A ring of 23 squares around 1/3 of a flux quantum

· · · A B · ·
C D E F G H ·
I J K ○ L M N
O ○ ○ ○ ○ P Q
R S T U V W ·

A flux f = 1/3 threads the hole ○, and the lettered unit squares are field-free, with Neumann walls. Bound the lowest eigenvalue λ₁ of the continuum magnetic Laplacian.

Bounds, including those on the difference between two levels, are rounded outwards (lower ones down, upper ones up). Gaps and that difference come from the printed bounds.

For an upper bound, let ψ have constant modulus, and let its phase change only across the strips from the hole to the outside: O, S, T, U and V of length 1; AF, DJ, EK and PQ of length 2; BGL, IJK and LMN of length 3. They cross at right angles in J, K and L, and add like resistors, to Σ1/length = 8, so λ₁ ≤ (2π/3)²/(23×8) ≤ 0.0239.

From below, split ψ into its means on the squares and a remainder, which costs at least π². That gives 1/λ₁ ≤ 1/a + 1/π², where a is the lowest level of the squares' graph Laplacian, with the phase 2π/3 on RS. Less 0.0141, that matrix has these Gaussian pivots:

square | neighbours | diagonal | pivot
A | B F | 1.9859 | 1.986
B | A G | 1.9859 | 1.482
C | D I | 1.9859 | 1.986
D | C E J | 2.9859 | 2.482
E | D F K | 2.9859 | 2.583
F | A E G | 2.9859 | 1.924
G | B F H L | 3.9859 | 2.379
H | G M | 1.9859 | 1.565
I | C J O | 2.9859 | 2.359
J | D I K | 2.9859 | 1.845
K | E J | 1.9859 | 0.622
L | G M | 1.9859 | 1.388
M | H L N P | 3.9859 | 2.112
N | M Q | 1.9859 | 1.512
O | I R | 1.9859 | 1.100
P | M Q W | 2.9859 | 2.345
Q | N P | 1.9859 | 0.574
R | O S | 1.9859 | 1.036
S | R T | 1.9859 | 1.021
T | S U | 1.9859 | 1.006
U | T V | 1.9859 | 0.992
V | U W | 1.9859 | 0.978
W | P V | 1.9859 | 0.00090

All 23 are positive, so a > 0.0141 and λ₁ ≥ 0.0140. On Crouzeix–Raviart triangles of diameter h:

h | edges | Liu's bound | linear Ritz | gap/Ritz | time
1 | 156 | 0.0153 | 0.0183 | 16% | 20 ms
1/2 | 588 | 0.0160 | 0.0173 | 7.5% | 50 ms
1/4 | 2280 | 0.01642 | 0.01690 | 2.8% | 80 ms
1/8 | 8976 | 0.01656 | 0.01675 | 1.1% | 0.4 s

Given Liu's bound on a higher level, Lehmann–Goerisch with quartic elements encloses two.

f | graph bound | given | λ₁ | λ₂ | strips' bound
1/10 | 0.00131 | λ₃ ≥ 0.204 | 0.001572 to 0.001574 | 0.1331 to 0.1333 | π²/4600 ≤ 0.00215
1/5 | 0.00525 | λ₃ ≥ 0.236 | 0.006227 to 0.006228 | 0.1089 to 0.1091 | π²/1150 ≤ 0.00859
3/10 | 0.0114 | λ₃ ≥ 0.27 | 0.01367 to 0.01368 | 0.08642 to 0.08643 | 9π²/4600 ≤ 0.0194
1/3 | 0.0140 | λ₃ ≥ 0.281 | 0.01665 to 0.01666 | 0.07967 to 0.07969 | π²/414 ≤ 0.0239
2/5 | 0.0194 | λ₃ ≥ 0.302 | 0.02284 to 0.02285 | 0.06796 to 0.06797 | 2π²/575 ≤ 0.0344
9/20 | 0.0229 | λ₃ ≥ 0.314 | 0.02681 to 0.02682 | 0.06164 to 0.06166 | 81π²/18400 ≤ 0.0435
1/2 | 0.0245 | λ₃ ≥ 0.319 | 0.02852 to 0.02853 | 0.05915 to 0.05917 | π²/184 ≤ 0.0537

At f = 1/2 they avoid crossing by 0.0306 to 0.0307, and the lower quartic state has these probabilities, in percent and uncertified:

   ·    ·    ·  6.8  6.8    ·    ·
 4.7  5.2  5.8  6.5  6.6  6.4    ·
 3.9  4.8  5.5    ○  6.2  5.8  5.7
 2.3    ○    ○    ○    ○  4.7  5.2
 1.1  0.3 <0.1  0.6  1.8  3.3    ·